LiH³⁺ at a bond length of 0.4: finding a lower bound with a short, complete proof

An electron moves around two fixed nuclei on the z axis: A, of charge 3, at z = −0.2, and B, of charge 1, at z = 0.2. Its distances are a from A and b from B. E is the ground-state energy. In atomic units, without the constant Coulomb energy between A and B,
  H = −∇²/2 + V, with V = −3/a − 1/b.
A large variational calculation gives a computed E, which guides the searches but is not used in the proofs. The task is to prove a lower bound without a basis set, and to find an upper bound.

Use the prolate spheroidal coordinates λ = 5(a + b)/2 and μ = 5(a − b)/2, and let p = λ² − μ², so that λ ≥ 1, −1 ≤ μ ≤ 1 and V = 10μ/p − 20λ/p. The lowest state is unique and has no nodes, so it is a function of λ and μ. With Δ = ∇²,
  |∇λ|² = 25(λ² − 1)/p, |∇μ|² = 25(1 − μ²)/p, ∇λ·∇μ = 0, Δλ = 50λ/p, Δμ = −50μ/p.

The local energy of φ = exp(−S) is
  W = Hφ/φ = V + ΔS/2 − |∇S|²/2.
For any state ψ of this form, integration by parts gives ⟨ψ|H − W|ψ⟩ = ∫|∇ψ − ψ∇φ/φ|²/2 ≥ 0, so E ≥ inf W (Barta's inequality). Here S must be finite inside the region. It may have cusps, but no kink across a surface, which would add a delta function to W. To be checked by hand, the proof must be short, so allow at most 25 terms in the numerator of W minus a constant, as one fraction in λ and μ. Limits are for ε → 0⁺. Proved bounds are rounded outwards, the window comes from the printed bounds, and its percentage is rounded up.

A beam search adds simple terms to S one at a time, within that limit, with constants sized from the variational calculation. At each step it keeps up to three forms of S, judged by their gap to the computed E and the length of the numerator, and in all it tries about 80. The steps below retrace the winning form, and show in hindsight that all but the last fall short of the final bound. Each new term is compared with others that are picked afterwards, from those that do clearly worse, or from the best few of those that are too long for the search.

Start with S = αλ + βμ, for which
  W = −25α²(λ² − 1)/(2p) − 25β²(1 − μ²)/(2p) + 5(5α − 4)λ/p + 5(2 − 5β)μ/p.
A search over simple configurations finds a few that bound inf W from above.
  At λ = 1, μ = ε − 1 (at A), εW tends to C₁ = 25α/2 + 25β/2 − 15, which must not be negative.
  At λ = 1, μ = 1 − ε (at B), εW tends to C₂ = 25α/2 − 25β/2 − 5, which must not be negative.
  At λ = 3, μ = 1 (on the axis, 0.40 from B), W is W₁ = −25α²/2 + 75α/8 − 25β/8 − 25/4.
So inf W ≤ W₁ + 7C₁/12 + C₂/3 = −25α²/2 + 125α/6 − 50/3 = −575/72 − 25(6α − 5)²/72. Whatever the coefficients, that is at most −7.9.

Some candidates for a term γf, with all the coefficients optimized (computed):
  f | terms in the numerator | best γ | inf W
  μ⁴/λ² | 15 | −0.086 | −7.56
  μ² | 7 | −0.062 | −6.87
  ln(2 − μ²) | 13 | 0.096 | −6.96
  ln(3 + λ − μ) | 15 | no gain (meaning under about 1% of what is left to gain)
  λμ | 7 | no gain
Another candidate within the limit, 1/(4 − μ), does better at this step. But the winning form has f = μ², for which Δf = 50(1 − 3μ²)/p, so that S = αλ + βμ + γμ² and
  W = 25γ(1 − μ²)/p − 25α²(λ² − 1)/(2p) + 5(5α − 4)λ/p + 5(2 − 5β)μ/p − 50γμ²/p − 25(1 − μ²)(β + 2γμ)²/(2p).
A search over simple configurations finds a few that bound inf W from above.
  At λ = 2, μ = −0.5 (0.30 from A), W is W₁ = −10α² − 5β²/2 + 5βγ − 5γ²/2 + 40α/3 + 10β/3 + 5γ/3 − 12.
  At λ = 2, μ = −2/3 (0.27 from A), W is W₂ = −675α²/64 − 125β²/64 + 125βγ/24 − 125γ²/36 + 225α/16 + 75β/16 − 75γ/32 − 105/8.
  At λ = 2, μ = 1 (on the axis, 0.20 from B), W is W₃ = −25α²/2 + 50α/3 − 25β/3 − 50γ/3 − 10.
So inf W ≤ 3W₁/5 + W₂/4 + 3W₃/20 = −2691α²/256 − 509β²/256 + 413βγ/96 − 341γ²/144 + 897α/64 + 123β/64 − 267γ/128 − 1917/160, which is concave. Whatever the coefficients, that is at most −6.844.

Some candidates for a term δf, with all the coefficients optimized (computed):
  f | terms in the numerator | best δ | inf W
  λ/(3 + λ) | 27 | −0.20 | −6.763
  μ⁵ | 12 | −0.0041 | −6.822
  λμ | 11 | no gain
  ln(1.3 − μ²) | 15 | 0.0024 | −6.861
Another candidate within the limit, λ/(1 + λ), does better at this step. But the winning form has f = μ⁵, for which Δf = 250(2μ³ − 3μ⁵)/p, so that S = αλ + βμ + γμ² + δμ⁵.
The optimum has α ≈ 0.705, β ≈ 0.419, γ ≈ −0.0591 and δ ≈ −0.00406. To leave room to round the coefficients, aim for E ≥ −6.84.

Round the coefficients to fractions one at a time, optimizing the rest again. Repeat with larger denominators, and keep the shortest proof found. With S = 0.705λ + 0.4225μ − 0.06μ² − 0.005μ⁵,
  p(V + 6.84) = 171λ²/25 − 20λ + 10μ − 171μ²/25
  pΔS/2 = 141λ/8 − 3/2 − 169μ/16 + 9μ²/2 − 5μ³/4 + 15μ⁵/8
  p|∇S|²/2 = 19881(λ² − 1)/3200 + 25(1 − μ²)(169/400 − 3μ/25 − μ⁴/40)²/2
The variables separate, as p(W + 6.84) = F + G with
  F = 19881/3200 − 19λ/8 + 2007λ²/3200
  G = −3/2 − 9μ/16 − 117μ²/50 − 5μ³/4 + 15μ⁵/8 − 25(1 − μ²)(169/400 − 3μ/25 − μ⁴/40)²/2
Numerically, F is lowest near λ = 1.89, at 3.964, and G near μ = 0.85, at −3.932. As p > 0, it is enough to prove F ≥ 3.95 and G ≥ −3.95.
Clearing the denominators of F,
  N = 3200(F − 3.95) = 7241 − 7600λ + 2007λ²
Put λ = 1 + w, with w ≥ 0. Then
  N = 1648 − 3586w + 2007w²
Rounding each coefficient down gives N ≥ 10Q, where
  Q = 164 − 359w + 200w²
    Its terms come closest to cancelling near w = 0.91, so try simple squares, including some that are small there, and choose among them by linear programming:
    = 10(5 − 6w)²/3 + 80(1 − w)² + 2/3 + w
Clearing the denominators of G,
  M = 12800(3.95 + G) = 2799 + 9024μ − 3695μ² − 32224μ³ + 5684μ⁴ + 23040μ⁵ − 3380μ⁶ + 960μ⁷ − 100μ⁸ + 100μ¹⁰
Put μ = 1 − 2v, with 0 ≤ v ≤ 1. Then
  M = 2208 − 59076v + 541188v² − 1546496v³ + 1884544v⁴ − 1360640v⁵ + 1378560v⁶ − 1556480v⁷ + 1126400v⁸ − 512000v⁹ + 102400v¹⁰
    = 440(1 − v)(2 − 27v + 36v²)² + 87(1 − v³)(2 − 27v + 36v²)² + 100v⁷(1 − 2v²)² + (1 − v)⁴(200 + 32803v² + 200000v⁵ + 2400v⁶)/2 + 101080v⁴(1 − v)⁶ + 90v⁷(1 − v²)² + 4v²(1 − v²)³(572 + 250v² + 175v³) + v²(1 − v)⁵(14307 + 224v⁴) + v²/2 + v³ + v⁴ + 7v⁵ + 15v⁶/2 + 9v⁷ + 48v⁸ + 434v¹¹
In the final forms, every term is a product of squares and of factors that are nonnegative in the allowed ranges, so W ≥ −6.84 everywhere, and E ≥ −6.84.

For an upper bound, try ψ = P exp(−S), with S = αλ and P a polynomial. With the parameters optimized (computed), a constant polynomial gives −6.203.
For one more term in it, 10 candidates are tried. The best, and a few of those that do clearly worse, would give:
  λ²μ²: −6.205
  μ: −6.625
  λ³: −6.203
Keep μ.
The other nine are tried for the next term, and are listed in the same way:
  λ²μ²: −6.636
  μ²: −6.667
  λ³: −6.625
Keep μ².

Take S = 7λ/10 and P = 7 − 3μ + μ². By the variational principle E ≤ ⟨WP² + |∇P|²/2⟩/⟨P²⟩, where ⟨X⟩ is the mean of X with weight exp(−2S). Here
  W = V + ΔS/2 − |∇S|²/2 = (49 − 20λ + 80μ − 49λ²)/(8p)
  P² = 49 − 42μ + 23μ² − 6μ³ + μ⁴
  |∇P|²/2 = 25(9 − 12μ − 5μ² + 12μ³ − 4μ⁴)/(2p)
The volume element is proportional to λ² − μ², with μ from −1 to 1 and λ from 1 to ∞. Every integrand is then a polynomial times exp(−kλ), and the integrals Aₙ of λⁿ exp(−kλ) obey Aₙ = A₀ + nAₙ₋₁/k.
With the exact means, ⟨P²⟩ ≈ 56.186 and ⟨WP² + |∇P|²/2⟩ ≈ −374.58, which proves E ≤ −6.666.

Together, −6.84 ≤ E ≤ −6.666, a window of 0.174. The continuum starts at 0, so the state is bound, and the window is at most 2.7% of its binding energy.